Delsarte–Yudin bounds for 92 particles on the sphere S² with the Yukawa repulsion exp(−4r)/r

N = 92 classical particles lie on the unit sphere in ℝ³, and r is the chord between two. The energy E sums exp(−4r)/r over all 4186 pairs, and E₀ is its minimum.

Bounds are rounded outwards (lower ones down, upper ones up). Gaps come from the printed bounds, and shares of the gap are rounded so that they add up.

Write exp(−4r)/r as f(t), with t = x·y = 1 − r²/2. The zonal polynomials of S² are P₁ = t, P₂ = (3t² − 1)/2, P₃ = (5t³ − 3t)/2, P₄ = (35t⁴ − 30t² + 3)/8, P₅ = (63t⁵ − 70t³ + 15t)/8, P₆ = (231t⁶ − 315t⁴ + 105t² − 5)/16, P₇ = (429t⁷ − 693t⁵ + 315t³ − 35t)/16, … By the addition theorem, each structure factor S_k = 1 + (1/46) Σ_pairs P_k(t) is a sum of squares. For h = Σ c_k P_k,
E = 4232 c₀ − 46 h(1) + Σ_pairs (f − h) + 46 Σ_(k≥1) c_k S_k,
so E₀ ≥ 4232 c₀ − 46 h(1) if h ≤ f and c₁, c₂, … ≥ 0.

Where should h touch f? The uniform moments are ⟨t^j⟩ = 0, 1/3, 0, 1/5, 0, 1/7, 0, 1/9, 0, … If S₁ to S_m vanished, a particle's 91 partners would have Σ t^j = 92⟨t^j⟩ − 1 = −1, 89/3, −1, 87/5, −1, 85/7, −1, 83/9, −1, … up to j = m. Rule m, the Gauss or Radau quadrature for these sums, puts w partners at each root t of a polynomial. As f's derivatives are nonnegative, its Hermite interpolant there is an h ≤ f. Each has c_k ≥ 0, and proves E₀ ≥ 46 Σ w f. The last column is the rule's own 1 + Σ w P_(m+1)(t), which no real configuration can make negative. The table skips some m, and its entries are calculated from the unrounded t and w.
m | polynomial | t (w) | f(t) | lower bound | S_(m+1)
1 | 91t + 1 | −0.011 (91) | 0.002382 | 9 | −44
2 | (t + 1)(135t − 43) | −1 (22.74), 0.319 (68.26) | 0.0001677, 0.008029 | 25 | −49
3 | 132t² + 3t − 43 | −0.582 (45.47), 0.560 (45.53) | 0.0004567, 0.02494 | 53 | −34
4 | (t + 1)(215t² − 80t − 43) | −1 (10.1), −0.298 (46.59), 0.670 (34.31) | 0.0001677, 0.0009851, 0.04787 | 77 | −36
6 | (t + 1)(350t³ − 135t² − 150t + 27) | −1 (5.68), −0.581 (29.86), 0.166 (35.27), 0.801 (20.2) | 0.0001677, 0.0004583, 0.004417, 0.1267 | 125.5 | −29
7 | 665t⁴ + 35t³ − 555t² − 15t + 54 | −0.863 (15.78), −0.349 (29.59), 0.322 (29.61), 0.838 (16.02) | 0.0002297, 0.0008531, 0.008139, 0.1797 | 144.8 | −24
12 | degree 7 | −1 (1.83), −0.857 (10.76), −0.549 (17.13), −0.137 (20.12), 0.297 (19.15), 0.669 (14.5), 0.910 (7.51) | 0.0001677, 0.0002328, 0.0004977, 0.001592, 0.007346, 0.04732, 0.4316 | 189.12 | −17
16 | degree 9 | −1 (1.04), −0.918 (6.24), …, 0.486 (13.31), 0.744 (10.19), 0.921 (6.01) | 0.0001677, 0.0002021, …, 0.01708, 0.07962, 0.5147 | 194.908 | −2.0
17 | degree 9 | −0.980 (2.44), −0.885 (6.36), …, 0.489 (13.15), 0.744 (10.12), 0.921 (6) | 0.0001755, 0.0002180, …, 0.01736, 0.08013, 0.5154 | 194.938 | 14
At m = 18, the rule has a root outside (−1, 1). Rule 17 has S₁₉ = 11, S₂₀ = −11, S₂₁ = 0.55, S₂₂ = −0.27, S₂₃ = −0.53.

For an explicit h of degree 6, round the nodes to −1, −0.6, −0.6, 0.2, 0.2, 0.8, 0.8 (doubled where h is tangent). Calculated unrounded and shown to 4 decimals, f's divided differences are
order 0: 0.0002, 0.0004, 0.0004, 0.005, 0.005, 0.126, 0.126
order 1: 0.0007, 0.0011, 0.0057, 0.019, 0.2016, 1.1117
order 2: 0.0011, 0.0058, 0.0166, 0.3043, 1.5168
order 3: 0.0039, 0.0135, 0.2055, 2.0208
order 4: 0.008, 0.1371, 1.2966
order 5: 0.0717, 0.8282
order 6: 0.4203
h = 0.0002 + 0.0007(t + 1) + 0.0011(t + 1)(t + 0.6) + 0.0039(t + 1)(t + 0.6)² + 0.008(t + 1)(t + 0.6)²(t − 0.2) + 0.0717(t + 1)(t + 0.6)²(t − 0.2)² + 0.4203(t + 1)(t + 0.6)²(t − 0.2)²(t − 0.8)
= −0.0015 + 0.0365t + 0.0309t² − 0.2445t³ − 0.1655t⁴ + 0.492t⁵ + 0.4203t⁶
= 0.0358 + 0.1007 P₁ + 0.1262 P₂ + 0.1209 P₃ + 0.0932 P₄ + 0.0625 P₅ + 0.0291 P₆.
Here f − h = (t + 1)(t + 0.6)²(t − 0.2)²(t − 0.8)² f⁽⁷⁾(ξ)/5040 ≥ 0, h(1) = 0.568 and E₀ ≥ 125.

Rule 17 violates S₂₀ ≥ 0. Linear programs go further, with h ≤ f proved in interval arithmetic.
degree | k > 17 held at S_k ≈ 0 | nearest shells t (w) with w ≥ 0.01, uncertified | lower bound | next S_k ≤ −0.002 (k ≤ 44) | seconds
20 | 20 | 0.49 (13.07), 0.745 (10.1), 0.921 (6) | 194.946 | S₂₁ = −9.4 | 0.1
21 | 20, 21 | 0.493 (12.84), 0.745 (10.05), 0.921 (5.99) | 194.958 | S₂₂ = −8.2 | 0.1
22 | 20, 21, 22 | 0.505 (11.78), 0.747 (9.91), 0.921 (5.97) | 194.995 | S₂₃ = −5.7 | 0.1
23 | 19, 20, 21, 22, 23 | 0.522 (9.66), 0.748 (9.74), 0.922 (5.96) | 195.024 | S₂₄ = −7.3 | 0.1
44 | 19, 20, 21, 22, 23, 24, 25, 26, 27, 28, 29, 33, 34, 35, 38, 39, 40, 41, 42, 43, 44 | 0.701 (5.37), 0.773 (5.54), 0.922 (5.84) | 195.203 | – | 0.3

The best of 1000 numerical descents has, numerically, the point group D2, 23 kinds of site and the Delaunay coordinations 5 (×12), 6 (×80), with t from −1 to 0.933. Its verified energy gives 195.203 ≤ E₀ ≤ 195.875. Relative to the upper bound, the gap is 95% at degree 1, 87% at 2, 73% at 3, 61% at 4, 36% at 6, 26% at 7, 3.4% at 12, 0.49% at 16, 0.48% at 17, 0.47% at 20, 0.47% at 21, 0.45% at 22, 0.43% at 23 and 0.34% at 44.

Of the remaining gap of 0.672, Σ (f − h) supplies 48.8% (all shares are uncertified, and from unrounded values). Here the trial's pairs are assigned to the relaxed optimum's nearest shell in t, for the first 7 of 20:
r | partners, relaxed | partners, trial | share of gap
0.394 | 5.84 | 5.87 | 45.1%
0.674 | 5.54 | 5.91 | 2.8%
0.773 | 5.37 | 5.17 | 0.3%
1.002 | 9.90 | 9.17 | 0.1%
1.106 | 0.44 | 2.35 | under 0.1%
1.124 | 4.24 | 3.48 | under 0.1%
1.274 | 5.58 | 4.96 | under 0.1%
The S_k supply 51.2%, with 28.7% from those that the next table leaves out. Forbidding P_k at degree 44 adds the last column to the relative gap. A 0 means zero within the solvers' tolerance.
k | c_k | relaxed S_k | trial S_k | share of gap | loss
1 | 0.189 | 0 | 0 | 0% | 99%
2 | 0.261 | 0 | 0.00012 | 0.2% | 91%
12 | 0.0356 | 0 | 0.019 | 4.6% | 4.2%
13 | 0.0210 | 0 | 0.031 | 4.5% | 2.6%
15 | 0.00464 | 0 | 0.027 | 0.8% | 0.62%
16 | 0.00130 | 0 | 0.40 | 3.5% | 0.094%
17 | 0 | 3.6 | 5.8 | 0% | 0
18 | 0 | 12 | 6.8 | 0% | 0
19 | 0.000593 | 0 | 0.65 | 2.6% | 0.024%
20 | 0.00134 | 0 | 0.68 | 6.3% | 0.074%

No slack term can exceed the gap, so a ground state has every r ≥ 0.2 (by interval bounds on the last f − h; the trial's least is 0.366) and S₁ ≤ 0.672/(46c₁) ≤ 0.078, or |Σx| ≤ 2.7.